BC¹⁰⁺ at a bond length of 0.5, 4dσ state: a lower bound for an excited state, by cutting at its nodes

An electron moves around two fixed nuclei on the z axis: A, of charge 6, at z = −0.25, and B, of charge 5, at z = 0.25. Its distances are a from A and b from B. In atomic units, without the constant Coulomb energy between A and B,
  H = −∇²/2 + V, with V = −6/a − 5/b.
Use the prolate spheroidal coordinates λ = 2(a + b) and μ = 2(a − b), and let p = λ² − μ², so that λ ≥ 1, −1 ≤ μ ≤ 1 and V = 4μ/p − 44λ/p. The eigenfunctions with angular momentum 0 about the axis can be taken to be a function of λ times a function of μ. E is the energy of the one with one node in λ and two nodes in μ, named here by its united-atom limit. Numerically, E ≈ −4.14318 (computed). The task is to prove E ≥ −4.15 without a basis set.

On functions of λ and μ, 0.125p(H + 4.15) acts as the sum of
  L = −(λ² − 1)∂²/∂λ² − 2λ∂/∂λ + 0.51875λ² − 5.5λ and
  M = −(1 − μ²)∂²/∂μ² + 2μ∂/∂μ + 0.5μ − 0.51875μ².
Let F be L's eigenvalue with one node, and G be M's with two nodes. If −4.15 is replaced by a higher energy, F + G falls, because p > 0, and it vanishes at E. So the claim is that F + G ≥ 0. Numerically F ≈ −5.7237 and G ≈ 5.7364, so the two lower bounds can afford to lose 0.0127 between them.

To bound an eigenvalue with n nodes, cut the range at any n points. Vanishing there is n conditions, so by the min–max principle the eigenvalue is at least the lowest of the pieces' own lowest eigenvalues, for functions that vanish at the cuts. Nothing is lost if the cuts are at the true nodes. By Barta's inequality, a piece's lowest eigenvalue is at least the infimum of w = Lφ/φ, or Mφ/φ, for any smooth φ that is positive inside it. Take φ to be exp(−S) times a factor that vanishes at the cuts, with separate coefficients in S on each piece. Each round works on one variable, and first tries moving its cuts, if any are free to move. If there are none, or that wins back too little of the loss, it adds a term instead. The terms to try are drawn at random from a short list, with some constants sized from the computed mean of λ on its outermost piece. They are judged by the total over the pieces, since moving the cuts can share out a gain. Optimized values are only computed. The losses come from the printed numbers, as does the final percentage, which is rounded up.

A hydrogen-like 4d orbital with this energy has its radial node at r ≈ 1.04. At that distance from the axis in the midplane, λ = √(1 + 16r²), so first cut at λ = 4.3.
On 1 ≤ λ ≤ 4.3, with φ = (4.3 − λ) exp(−αλ),
  w = −α²(λ² − 1) + (2α − 5.5)λ + 0.51875λ² − 2α(λ² − 1)/(4.3 − λ) + 2λ/(4.3 − λ).
The best choice is α ≈ −0.061, for which inf w ≈ −7.70.
On λ ≥ 4.3, with φ = (λ − 4.3) exp(−αλ),
  w = −α²(λ² − 1) + (2α − 5.5)λ + 0.51875λ² + 2α(λ² − 1)/(λ − 4.3) − 2λ/(λ − 4.3).
The best choice is α ≈ 0.465, for which inf w ≈ −5.68.

First cut μ at the nodes of the united atom's spherical harmonic, μ = −0.58 and 0.58. With only μ in S, some piece has no bound (computed), so include μ² too.
On −1 ≤ μ ≤ −0.58, with φ = (−0.58 − μ) exp(−αμ − βμ²),
  w = 2β(1 − μ²) + (0.5 − 2α)μ − (4β + 0.51875)μ² − 2α(1 − μ²)/(−0.58 − μ) − 2μ/(−0.58 − μ) − 4βμ(1 − μ²)/(−0.58 − μ) − (1 − μ²)(α + 2βμ)².
The best choice is α ≈ 1.01 and β ≈ 0.152, for which inf w ≈ 5.16.
On −0.58 ≤ μ ≤ 0.58, with φ = (0.58 + μ)(0.58 − μ) exp(−αμ − βμ²),
  w = 2β(1 − μ²) + (0.5 − 2α)μ − (4β + 0.51875)μ² − (6μ² − 2)/((0.58 + μ)(0.58 − μ)) − 4αμ(1 − μ²)/((0.58 + μ)(0.58 − μ)) − 8βμ²(1 − μ²)/((0.58 + μ)(0.58 − μ)) − (1 − μ²)(α + 2βμ)².
The best choice is α ≈ 0.028 and β ≈ −0.035, for which inf w ≈ 5.87.
On 0.58 ≤ μ ≤ 1, with φ = (μ − 0.58) exp(−αμ − βμ²),
  w = 2β(1 − μ²) + (0.5 − 2α)μ − (4β + 0.51875)μ² + 2α(1 − μ²)/(μ − 0.58) + 2μ/(μ − 0.58) + 4βμ(1 − μ²)/(μ − 0.58) − (1 − μ²)(α + 2βμ)².
The best choice is α ≈ −1.05 and β ≈ 0.197, for which inf w ≈ 6.06.

Round 1. The bounds lose 2.0 on F and 0.58 on G, so work on F. The lowest piece is 1 ≤ λ ≤ 4.3. A piece's level rises as it shrinks, so adjust the cut numerically, towards equal bounds. Rounded, the new cut is at λ = 3.9, and inf w on the pieces is −7.01 and −7.07.

Round 2. The bounds lose 1.3 on F and 0.58 on G, so work on F. An attempt to move the cut gains little. The piece whose bound is furthest below its own computed level is λ ≥ 3.9, where the best S is about 0.47λ, for which w is 47.7, −3.1, −7.0, −1.1 and 45.7 at λ = 4, 4.9, 6.7, 11 and 19.6. Try another term in S:
  term | inf w on each piece
  λ² | −6.35, −7.07
  λ³ | −6.53, −7.07
  1/(10 + λ) | −6.21, −5.78
  ln(10 + λ) | −6.26, −6.37
On the unbounded piece, λ² or λ³ would send w to −∞, so neither is ever used there, and the last entry in such a row is just the old bound.
Keep 1/(10 + λ), which has the highest total, so that S = αλ + β/(10 + λ).

Round 3. The bounds lose 0.49 on F and 0.58 on G, so work on G. The lowest piece is −1 ≤ μ ≤ −0.58. A piece's level rises as it shrinks, so adjust the cuts numerically, towards equal bounds. Rounded, the new cuts are at μ = −0.6128 and 0.559, and inf w on the pieces is 5.7294, 5.7297 and 5.7295.

Round 4. The bounds lose 0.49 on F and 0.0070 on G, so work on F. The lowest piece is 1 ≤ λ ≤ 3.9. A piece's level rises as it shrinks, so adjust the cut numerically, towards equal bounds. Rounded, the new cut is at λ = 3.82, and inf w on the pieces is −6.09 and −6.06.

Round 5. The bounds lose 0.37 on F and 0.0070 on G, so work on F. An attempt to move the cut gains little. The piece whose bound is furthest below its own computed level is λ ≥ 3.82, where the best S is about 0.7016λ + 66/(10 + λ), for which w is 4.31, −5.03, −6.06, −5.05 and −4.37 at λ = 4, 4.8, 6.6, 11 and 19.6. Try another term in S:
  term | inf w on each piece
  1/λ | −5.8113, −5.7327
  ln(λ) | −5.7459, −5.6988
  1/(1 + λ) | −5.7435, −5.6975
  λ³ | −5.8371, −6.0640
Keep 1/(1 + λ), which has the highest total, so that S = αλ + β/(10 + λ) + γ/(1 + λ).

Round 6. The bounds lose 0.020 on F and 0.0070 on G, so work on F. The lowest piece is 1 ≤ λ ≤ 3.82. A piece's level rises as it shrinks, so adjust the cut numerically, towards equal bounds. Rounded, the new cut is at λ = 3.8112, and inf w on the pieces is −5.7318 and −5.7320.

Round 7. The bounds lose 0.0083 on F and 0.0070 on G, so work on F. An attempt to move the cut gains little. The piece whose bound is furthest below its own computed level is 1 ≤ λ ≤ 3.8112, where the best S is about 0.653347λ + 37.5/(10 + λ) + 4.15/(1 + λ), for which w is −5.6956, −5.7268, −5.7285, −5.7227 and −5.3732 at λ = 1.1, 1.8, 2.4, 3 and 3.6. Try another term in S:
  term | inf w on each piece
  ln(1 + λ) | −5.7263, −5.7297
  1/λ | −5.7231, −5.7301
  λ² | −5.7284, −5.7320
  λ³ | −5.7287, −5.7320
Keep 1/λ, which has the highest total, so that S = αλ + β/(10 + λ) + γ/(1 + λ) + δ/λ.

Round 8. The bounds lose 0.0064 on F and 0.0070 on G, so work on G. An attempt to move the cuts gains little. The piece whose bound is furthest below its own computed level is 0.559 ≤ μ ≤ 1, where the best S is about −0.95853μ + 0.176μ², for which w is 8.4084, 5.8385, 5.7309, 5.7355 and 5.7362 at μ = 0.58, 0.68, 0.78, 0.88 and 0.96. Try another term in S:
  term | inf w on each piece
  μ⁶ | 5.7372, 5.7304, 5.7386
  1/(2 + μ) | 5.7372, 5.7304, 5.7406
  ln(2 + μ) | 5.7374, 5.7305, 5.7405
  μ⁴ | 5.7378, 5.7304, 5.7395
  μ³ | 5.7382, 5.7308, 5.7400
Keep μ³, which has the highest total, so that S = αμ + βμ² + γμ³.

Round 9. The bounds lose 0.0064 on F and 0.0056 on G, so work on F. The lowest piece is λ ≥ 3.8112. A piece's level rises as it shrinks, so adjust the cut numerically, towards equal bounds. Rounded, the new cut is at λ = 3.81255, and inf w on the pieces is −5.7249 and −5.7249.

The bounds are now about −5.7249 and 5.7308, whose sum is safely positive. So it is enough to prove F ≥ −5.728 and G ≥ 5.728. On each piece, try subsets of the terms, and keep the fewest that leave room for rounding. Round their coefficients one at a time, optimizing the rest again. With these rounded coefficients, each piece's inequality is one for a polynomial on an interval, and is proved by Bernstein subdivision:
  1 ≤ λ ≤ 3.81255: φ = (3.81255 − λ) exp(−S) with S = 0.721λ + 54/(10 + λ) + 3.4/(1 + λ) + 0.15/λ gives w ≥ −5.728
  λ ≥ 3.81255: φ = (λ − 3.81255) exp(−S) with S = 0.68597λ + 42.7/(10 + λ) + 4.18/(1 + λ) gives w ≥ −5.728
  −1 ≤ μ ≤ −0.6128: φ = (−0.6128 − μ) exp(−S) with S = 1.171μ + 0.19μ² gives w ≥ 5.728
  −0.6128 ≤ μ ≤ 0.559: φ = (0.6128 + μ)(0.559 − μ) exp(−S) with S = 0.082μ − 0.038μ² gives w ≥ 5.728
  0.559 ≤ μ ≤ 1: φ = (μ − 0.559) exp(−S) with S = −0.966μ + 0.18μ² gives w ≥ 5.728
Hence F + G ≥ 0, and E ≥ −4.15, which is within 0.17% of the computed E.